The fourth light-hole miniband of a GaAs/AlGaAs superlattice with seven layers in 30.7 nm

At zero in-plane momentum, a light hole's envelope u(z) has H = −(d/dz) p (d/dz) + V, with p = (38.1/m) meV nm² for a relative mass m. These model layers repeat without end:

layer | material | d (nm) | V (meV) | m
1 | Al0.4Ga0.6As | 1.2 | 200 | 0.13
2 | GaAs | 5 | 0 | 0.09
3 | Al0.1Ga0.9As | 3.5 | 50 | 0.1
4 | Al0.3Ga0.7As | 2.5 | 150 | 0.12
5 | GaAs | 8 | 0 | 0.09
6 | Al0.2Ga0.8As | 2.5 | 100 | 0.11
7 | GaAs | 8 | 0 | 0.09

Enclose miniband 4 for all Bloch vectors, in meV.

All bounds are rounded outwards (lower ones down, upper ones up). Widths, gaps and percentages come from the printed bounds.

A free (Neumann) cut lets u jump, so it can only lower the levels. A hard (Dirichlet) one forces u = 0, and can only raise them. Neither leaves any dependence on the Bloch vector. Cutting all seven interfaces leaves boxes with levels V + p(jπ/d)², from j = 0 if free and j = 1 if hard. Here p ≈ 293.1, 423.3, 381.0, 317.5, 423.3, 346.4, 423.3 and pπ²/d² ≈ 2009, 167.1, 307.0, 501.4, 65.28, 547.0, 65.28. Rounded outwards, the free levels start 0, 0, 0, 50, 65 and the hard ones 66, 66, 168, 262, 262.

Cutting through the middles of layers 1, 4 and 6 leaves three wells.

between layers | lowest free levels ≥ | lowest hard levels ≤
1 and 4 | 31.3, 107.5 | 52.5, 171.5
4 and 6 | 20.0, 85.6 | 36.8, 148.2, 336.6
6 and 1 | 18.2, 84.6, 216.3 | 40.8, 164.2

Sorted, these put miniband 4 in [84.6, 148.2] and miniband 5 above 85.6, which doesn't separate them.

Each level is certified by a count. A layer's solution with end values u and w gives ⟨H − E⟩ = a(u² + w²) − 2buw, where q = √(|E − V|/p), a = pq cot qd and b = pq/sin qd (hyperbolic if E < V). Adding these forms gives an exact Schur complement, a cyclic matrix in which neighbouring interfaces couple by −b (the last by +b if u is antiperiodic). So the levels below E number Σ ⌊qd/π⌋, over layers with E > V, plus that matrix's negative pivots (Wittrick–Williams).

By Floquet theory the bottom of miniband 4 is the fourth antiperiodic level. At E = 90.9, with p and q unrounded in the later columns:

layer | E − V | q | qd | a | b
1 | −109.1 | 0.6101 | 0.732 | 286.387 | 223.702
2 | 90.9 | 0.4634 | 2.317 | −181.331 | 267.137
3 | 40.9 | 0.3276 | 1.147 | 56.354 | 136.962
4 | −59.1 | 0.4314 | 1.079 | 172.809 | 105.351
5 | 90.9 | 0.4634 | 3.707 | 309.115 | −366.105
6 | −9.1 | 0.1621 | 0.405 | 146.047 | 134.825
7 | 90.9 | 0.4634 | 3.707 | 309.115 | −366.105

From the interface before layer 1, the diagonal is 595.502, 105.056, −124.977, 229.163, 481.924, 455.162, 455.162 and the corner entry −366.105. These rounded entries have pivots 596, 21.0, −3520, 234, 435, 147, 0.59, of the same signs as the exact ones, so the count is 2 + 1 = 3 and the bottom is above 90.9.

The top of miniband 4 is the fourth periodic level. At E = 98.8:

layer | E − V | q | qd | a | b
1 | −101.2 | 0.5876 | 0.705 | 283.429 | 225.106
2 | 98.8 | 0.4831 | 2.416 | −230.332 | 308.023
3 | 48.8 | 0.3579 | 1.253 | 44.913 | 143.562
4 | −51.2 | 0.4016 | 1.004 | 167.050 | 107.934
5 | 98.8 | 0.4831 | 3.865 | 231.673 | −309.027
6 | −1.2 | 0.0589 | 0.147 | 139.544 | 138.047
7 | 98.8 | 0.4831 | 3.865 | 231.673 | −309.027

From the interface before layer 1, the diagonal is 515.102, 53.097, −185.419, 211.963, 398.723, 371.217, 371.217 and the corner entry 309.027. These rounded entries have pivots 515, −45.3, 1910, 201, 341, 91.0, −0.89, of the same signs as the exact ones, so the count is 2 + 2 = 4 and the top is below 98.8.

Bisecting on the same count gives the levels for each choice of cut:

cut at | bottom ≥ | top ≤ | excess over the last row's width | time
every interface | 50 | 262 | 2611% | –
every barrier | 84.6 | 148.2 | 713% | 0.6 s
middle of layer 1 only | 87.9 | 101.1 | 69% | 0.1 s on average
middle of layer 2 only | 57.3 | 105.2 | 513% | –
middle of layer 3 only | 89.26 | 99.07 | 25% | –
middle of layer 4 only | 89.8 | 101.3 | 47% | –
middle of layer 5 only | 45.8 | 105.6 | 665% | –
middle of layer 6 only | 90.5 | 113.2 | 190% | –
middle of layer 7 only | 49.0 | 109.5 | 674% | –
no cut | 90.93 | 98.75 | – | 0.1 s

The free cut in layer 1 loses about 3.0 at the bottom. Adding γu² just after it and subtracting γu² just before it changes nothing in the uncut crystal, but makes the bound 90.14 at γ = −43, 90.93 at γ = −86 and 85.57 at γ = −170 meV nm. These γ are chosen from the uncut crystal's edge state, as about half, once and twice its p(du/dz)/u ≈ −86.0 there.

With no cut, the bottom is also at most 90.94 and the top at least 98.74, so the width lies in [7.80, 7.82]. Miniband 3 ends in [45.72, 45.73], so the gap below lies in [45.20, 45.22]. Miniband 5 starts in [113.25, 113.26], so the gap above lies in [14.50, 14.52].